Delsarte–Yudin bounds for 43 particles on the sphere S⁵ with the attractive–repulsive power law r³ − 2r²

N = 43 classical particles lie on the unit sphere in ℝ⁶, and r is the chord between two. The energy E sums r³ − 2r² over all 903 pairs, and E₀ is its minimum. Particles may coincide.

Bounds are rounded outwards (lower ones down, upper ones up). Gaps and the slack on the trial come from the printed bounds.

Write r³ − 2r² as f(t), with t = x·y = 1 − r²/2. The zonal polynomials of S⁵ are P₁ = t, P₂ = (6t² − 1)/5, P₃ = (8t³ − 3t)/5, P₄ = (80t⁴ − 48t² + 3)/35, P₅ = (24t⁵ − 20t³ + 3t)/7, … By the addition theorem, each structure factor S_k = 1 + (2/43) Σ_pairs P_k(t) is a sum of squares. For h = Σ c_k P_k,
E = 924.5 c₀ − 21.5 h(1) + Σ_pairs (f − h) + 21.5 Σ_(k≥1) c_k S_k,
so E₀ ≥ 924.5 c₀ − 21.5 h(1) if h ≤ f and c₁, c₂, … ≥ 0. Numerically f = −0.990 − 0.168 P₁ + 0.926 P₂ + 0.136 P₃ + 0.0452 P₄ + 0.0201 P₅ + 0.0105 P₆ + … The negative P₁ term rules out h = f.

Linear programs find h, and interval arithmetic proves h ≤ f. The dual optimum (uncertified) gives a particle w partners at each contact point t, and its first negative S_k shows the least degree worth trying next.
degree | t (w) with w ≥ 0.01 | f(t) | lower bound | next S_k ≤ −0.002 (k ≤ 14) | seconds
1 | 0.111 (42) | −1.185 | −1071 | S₂ = −6.8 | 0.04
2 | 0.383 (42) | −1.097 | −990.7 | S₃ = −4.9 | 0.03
3 | 0.168 (32.5), 0.745 (9.5) | −1.182, −0.656 | −960.0 | S₆ = −0.36 | 0.04
6 | 0.183 (33.6), 0.776 (8.4) | −1.179, −0.596 | −960.0 | S₇ = −1.1 | 0.05
8 | 0.144 (30.4), 0.658 (10.3), 0.91 (1.3) | −1.184, −0.802, −0.284 | −959.5 | – | 0.05

The best of 300 descents has, numerically, 43 inequivalent sites, with t from −0.46 to 0.704. Its S_k start 10, 0.29, 0.51, 0.52, 0.040, 0.38. Its verified energy gives −959.5 ≤ E₀ ≤ −943.1. Random positions average −893.8, so the correlation energy (the amount that the upper bound saves) is 49.3. Relative to the correlation energy, the gap is 259% at degree 1, 97% at 2, 34% at 3, 34% at 6 and 33% at 8.

A short certificate is exactly
h = −1.04 + 0.68 P₂ + 0.31 P₃,
with h ≤ f proved on 12 subintervals. It has h(1) = −0.05 against f(1) = 0, so E₀ ≥ −960.5. Its slack on the trial is 17.4. From unrounded values, the S_k supply 44.1% of that, including S₂ (24.4%) and S₃ (19.7%). The table shares out the rest, assigning the trial's pairs to the nearest local minimum of f − h.
t | P₂, P₃ | f | h | pairs | share of slack
0.168 | −0.166, −0.093 | −1.182 | −1.182 | 589 | 51.9%
0.74 | 0.457, 0.204 | −0.665 | −0.666 | 314 | 4.0%

The same h gives E₀ ≥ −0.52N² + 0.025N for every N.
N | lower | upper
41 | −873.1 | −857.4
42 | −916.3 | −899.8
43 | −960.5 | −943.1
44 | −1005.7 | −987.6
45 | −1051.9 | −1033.0